Slowest relaxation of a stirred mixture of 3 species

N particles react by
2A ⇌ 2B, k = 2 forward, 2 back
2A ⇌ 2C, k = 4 forward, 1 back
A + B ⇌ A + C, k = 2 forward, 1 back
A + C ⇌ 2B, k = 1 forward, 2 back
B + C ⇌ 2C, k = 2 forward, 1 back
at rates k·nn′/N, or k·n(n − 1)/N for like reactants. Bound the master equation's least nonzero decay rate Δ, over all compositions, as N → ∞.

All bounds are rounded outwards (lower ones down, upper ones up). The percentage width comes from the printed bounds.

Write dp/dt = −Hp/N. Detailed balance holds at A:B:C = 1:1:2, so H is similar to a sum of positive terms hᵢⱼ, one for each pair of particles. Two particles: H = [[12,0,0,−4,0,−2], [0,2,−1,0,0,0], [0,−2,2,−4,0,0], [−4,0,−1,8,0,0], [0,0,0,0,2,−2], [−8,0,0,0,−2,4]] on AA,AB,AC,BB,BC,CC. So a pair term has norm at most 15.605.

Upper bounds. The fractions obey a′ = −12a² − ac + 6b² + 2c², b′ = 4a² − 2ab + 3ac − 8b² − 2bc + c², c′ = 8a² + 2ab − 2ac + 2b² + 2bc − 3c². Near an equilibrium, linear observables are eigenfunctions up to an error of order 1/√N, so each nonzero eigenvalue x of the linearized dynamics is at least Δ. Its matrix is minus the Jacobian. For example, by composition A:B:C,
1:1:2 has [[26,−12,−7], [−12,22,−5], [−14,−10,12]]/4, x(2x² − 30x + 107) = 0, so Δ ≤ (15 − √11)/2 ≤ 5.8417.

Lower bounds. H² sums products of pair terms that coincide (≥ 0), share one particle (T) or are disjoint (R ≥ 0). If T + tR ≥ κH for n particles and some fixed t, averaging over the n-subsets of N particles gives T + tR(n − 3)/(N − 3) ≥ κH(N − 2)/(n − 2). For large N the left side is at most H², so Δ ≥ κ/(n − 2). For n = 3, κ is the least generalized eigenvalue away from the zero mode. On the class of connected states on which H acts:
AAA,AAB,AAC,ABB,ABC,ACC,BBB,BBC,BCC,CCC: H = [[36,0,0,−4,0,−2,0,0,0,0], [0,16,−2,0,0,0,−12,0,−2,0], [0,−4,16,−4,0,0,0,−4,0,−6], [−12,0,−2,12,−1,0,0,0,0,0], [0,0,0,−4,6,−4,−12,0,0,0], [−24,0,0,0,−4,8,0,−4,0,0], [0,−4,0,0,−1,0,24,0,0,0], [0,0,−4,0,0,−2,0,12,−2,0], [0,−8,0,0,0,0,0,−4,8,−6], [0,0,−8,0,0,0,0,0,−4,12]], T = [[864,0,0,−112,8,−56,0,8,0,0], [0,140,−56,4,8,0,−240,8,−16,24], [0,−112,140,−72,4,0,48,−32,32,−72], [−336,4,−36,108,−14,20,0,8,0,12], [96,32,8,−56,44,−36,−240,12,0,0], [−672,0,0,80,−36,80,48,−40,8,0], [0,−80,8,0,−20,4,384,0,0,0], [48,16,−32,16,6,−20,0,76,−28,12], [0,−64,64,0,0,8,0,−56,60,−84], [0,64,−96,32,0,0,0,16,−56,108]], κ = −1.866
That proves nothing.

Lower bounds on Δ as n grows. Knabe's version uses only the n-particle gap ε and the pair term's norm, and the other columns are κ/(n − 2):
n | largest matrix | gap ε of H ≥ | Knabe (ε − 15.605)/(n − 2) | t = 0 | t = 1 | t = 100 | seconds
3 | 10 | 1.994 | none | fails (≈ −1.9) | fails (≈ −1.9) | fails (≈ −1.9) | 0.01
4 | 15 | 4.409 | none | fails (≈ −0.66) | 0.109 | 5.66 | 0.02
5 | 21 | 7.677 | none | fails (≈ −0.027) | 1.15 | 5.810 | 0.02
7 | 36 | 16.8 | 0.239 | 0.583 | 2.54 | 5.830 | 0.03
10 | 66 | 36.96 | 2.66 | 0.975 | 4.11 | 5.8359 | 0.04
15 | 136 | 80.59 | 4.99 | 1.24 | 5.56 | 5.8384 | 0.09
25 | 351 | 139.1 | 5.36 | 1.44 | 5.70 | 5.8399 | 0.6

So 5.8399 ≤ Δ ≤ 5.8417, a width of 0.031% of the upper bound. A worst state (uncertified) at n = 25, t = 100 has mean composition 24:26:50%, against 25:25:50% for the best equilibrium above.